Handy–Bessis bounds for the potential −1/r + 3r + r² (three dimensions, ℓ = 0)

A particle in three dimensions has H = ½p² + V(r), with V = −1/r + 3r + r² and ħ = m = 1. Its angular momentum is ℓ = 0. Bound the lowest level of this sector, E₀.

Bounds, including derived ones, are rounded outwards (lower ones down, upper ones up). Widths and widening factors come from the printed numbers.

The reduced radial function u obeys −0.5u″ + Uu = Eu, with U = V, and vanishes at the origin like r. The lowest state has no node, so μₜ = ∫rᵗ Gu dr, with G = r, are the moments of a positive measure. For a test function Gh, (H − E)Gh = GR with
  R = −0.5h″ − r⁻¹h′ + (r² + 3r − r⁻¹ − E)h.
At E = E₀, ∫GRu dr = 0. Taking h = rᵗ gives
  μₜ₊₂ + 3μₜ₊₁ − Eμₜ − μₜ₋₁ − 0.5t(t + 1)μₜ₋₂ = 0
With μ₀ = 1, in terms of E, μ₁ and μ₋₁,
  μ₂ = E − 3μ₁ + μ₋₁
  μ₃ = 1 − 3E + 9μ₁ + Eμ₁ − 2μ₋₁
  μ₄ = 9E + E² − 26μ₁ − 6Eμ₁ + 6μ₋₁ + Eμ₋₁
  μ₅ = −25E − 6E² + 81μ₁ + 27Eμ₁ + E²μ₁ − 17μ₋₁ − 5Eμ₋₁

Their Hankel matrix must be positive, also when weighted by r⁻¹. For instance,
  μ₂ − μ₁² = E − 3μ₁ + μ₋₁ − μ₁² ≥ 0
  μ₁μ₃ − μ₂² = −E² + μ₁ + 3Eμ₁ − 2Eμ₋₁ + Eμ₁² + 4μ₁μ₋₁ − μ₋₁² ≥ 0
Where that fails, some h has R > 0, which the integral above forbids at E₀. At E = 1.6,
  h = r² − 3r + 2.5
  h′ = 2r − 3
  h″ = 2
  R = r⁴ − 8.1r² + 11.3r − 4 + 0.5r⁻¹
R is positive for r > 0, with minimum 0.12 at r ≈ 1.47. As h > 0 too, the local energy E + R/h exceeds E, and E₀ > 1.6 (Barta).
At E = 4,
  h = r⁴ − 4r³ + 2r² + 9r − 9.3
  h′ = 4r³ − 12r² + 4r + 9
  h″ = 12r² − 24r + 4
  R = r⁶ − r⁵ − 14r⁴ + 30r³ + 3.7r² − 41.9r + 22.2 + 0.3r⁻¹
R is positive for r > 0, with minimum 0.30 at r ≈ 0.993. Here h changes sign at r ≈ 1.36. Kept only where h < 0, so that hR < 0, the test function is a trial state of energy below E, so E₀ < 4.
The table has the best bounds found as more moments are used, each with an exactly checked h. Diagonalization guides the search for E. The interval's width is relative to the first excitation energy in this sector, E₁ − E₀ ≈ 4.81.

moments up to | matrix size | E₀ | width | seconds
r² | 2 | none | — | 0.01
r⁴ | 3 | ≥ 1.8 | — | 0.02
r⁶ | 4 | [2.28, 3.6] | 0.27 | 0.03
r⁸ | 5 | [2.51, 2.680] | 0.035 | 0.03
r¹⁰ | 6 | [2.640, 2.678] | 0.0079 | 0.03
r¹² | 7 | [2.6532, 2.6561] | 6.0×10⁻⁴ | 0.04
r¹⁴ | 8 | [2.6534, 2.65426] | 1.8×10⁻⁴ | 0.05
r¹⁶ | 9 | [2.654066, 2.654133] | 1.4×10⁻⁵ | 0.06
r²⁰ | 11 | [2.6540975, 2.65409907] | 3.3×10⁻⁷ | 0.09
r²⁴ | 13 | [2.65409856, 2.65409859] | 6.2×10⁻⁹ | 0.1

With moments up to r⁸: leaving out the matrix weighted by r⁻¹ widens the interval to [−1.2, 4.0], by a factor of 31. Any positive factor may multiply both the measure and the test function, which changes the recursion. With moments up to r⁸, and factors scaled to the diagonalized state's size:

factor | E₀ | width
exp(−r) | [2.636, 2.72] | 0.017
exp(−2r) | [2.637, 2.666] | 0.0060
exp(−6r) | [2.639, 2.682] | 0.0089
exp(−0.7r²) | [2.647, 2.6561] | 0.0019
exp(−1.6r²) | ≤ 2.6555 | —
exp(−4r²) | ≤ 2.92 | —

With the factor exp(−0.7r²),
  R = −0.5h″ + (1.4r − r⁻¹)h′ + (0.02r² + 3r + 2.1 − r⁻¹ − E)h
  0.02μₜ₊₂ + 3μₜ₊₁ + [0.7(2t + 3) − E]μₜ − μₜ₋₁ − 0.5t(t + 1)μₜ₋₂ = 0
At E = 2.6,
  h = r⁴ − 20r³ + 150r² − 380r + 348.5
  h′ = 4r³ − 60r² + 300r − 380
  h″ = 12r² − 120r + 300
  R = 0.02r⁶ + 2.6r⁵ − 51.9r⁴ + 367.4r³ − 778.03r² + 673.5r − 244.25 + 31.5r⁻¹
R is positive for r > 0, with minimum 0.71 at r ≈ 1.04. Also h > 0, so E₀ > 2.6.
At E = 2.72,
  h = r⁴ − 2r³ − 7r² + 27.8r − 27.9
  h′ = 4r³ − 6r² − 14r + 27.8
  h″ = 12r² − 12r − 14
  R = 0.02r⁶ + 2.96r⁵ − 1.16r⁴ − 28.604r³ + 59.582r² − 43.016r + 10.498 + 0.1r⁻¹
R is positive for r > 0, with minimum 0.13 at r ≈ 0.691. Here h changes sign at r ≈ 2.04, so E₀ < 2.72.

moments up to | E₀ with this factor | width | seconds
r² | none | — | 0.01
r⁴ | [2.53, 3.5] | 0.20 | 0.02
r⁶ | [2.612, 2.698] | 0.018 | 0.03
r⁸ | [2.647, 2.6561] | 0.0019 | 0.03
r¹⁰ | [2.65391, 2.654107] | 4.1×10⁻⁵ | 0.04
r¹² | [2.6540958, 2.654104] | 1.7×10⁻⁶ | 0.04
r¹⁴ | [2.65409843, 2.6540991] | 1.4×10⁻⁷ | 0.05

Together, these bounds put E₀ in [2.65409856, 2.65409859].

Perturbation theory about the Coulomb potential −2/r, whose lowest state is r exp(−2r), multiplies that state by 1 + h₁ + h₂ + …, with
  h₁ = (6r − 6r² − r³)/6
  h₂ = (8595r² − 5790r³ + 5550r⁴ + 2064r⁵ + 160r⁶)/11520
Its partial sums, of the terms as rounded, compare with the best bounds on E₀ as follows.

order | energy term | sum | (sum − nearer bound)/(E₁ − E₀)
0 and 1 | 3 | 3.000 | 0.072
2 | −317/256 ≈ −1.238 | 1.762 | −0.19
3 | 22713/4096 ≈ 5.545 | 7.307 | 0.97
4 | ≈ −40.682 | −33.375 | −7.5
5 | ≈ 411.162 | 377.787 | 78

Let E* be the lowest level for ℓ = 1. With test functions r² exp(−0.7r²) h,
  R = −0.5h″ + (1.4r − 2r⁻¹)h′ + (0.02r² + 3r + 3.5 − r⁻¹ − E)h
  0.02μₜ₊₂ + 3μₜ₊₁ + [0.7(2t + 5) − E]μₜ − μₜ₋₁ − 0.5t(t + 3)μₜ₋₂ = 0
  μ₂ = −175 + 50E − 150μ₁ + 50μ₋₁
  μ₃ = 26300 − 7500E + 22255μ₁ + 50Eμ₁ − 7400μ₋₁
  μ₄ = −3889625 + 1100500E + 2500E² − 3290950μ₁ − 15000Eμ₁ + 1094250μ₋₁ + 2500Eμ₋₁
At E = 5.7,
  h = r² − 4.5r + 5.8
  h′ = 2r − 4.5
  h″ = 2
  R = 0.02r⁴ + 2.91r³ − 12.784r² + 20r − 13.26 + 3.2r⁻¹
R is positive for r > 0, with minimum 0.028 at r ≈ 1.45. Also h > 0, so E* > 5.7.
At E = 5.82,
  h = r⁴ − 4.7r³ + 5r² + 9r − 18.3
  h′ = 4r³ − 14.1r² + 10r + 9
  h″ = 12r² − 28.2r + 10
  R = 0.02r⁶ + 2.906r⁵ − 10.72r⁴ + 5.344r³ + 19.734r² − 25.88r + 8.456 + 0.3r⁻¹
R is positive for r > 0, with minimum 0.051 at r ≈ 0.837. Here h changes sign at r ≈ 2.36, so E* < 5.82.
Moments up to r¹⁴ put E* in [5.76599656, 5.76599677], and E* − E₀ in [3.11189797, 3.11189821].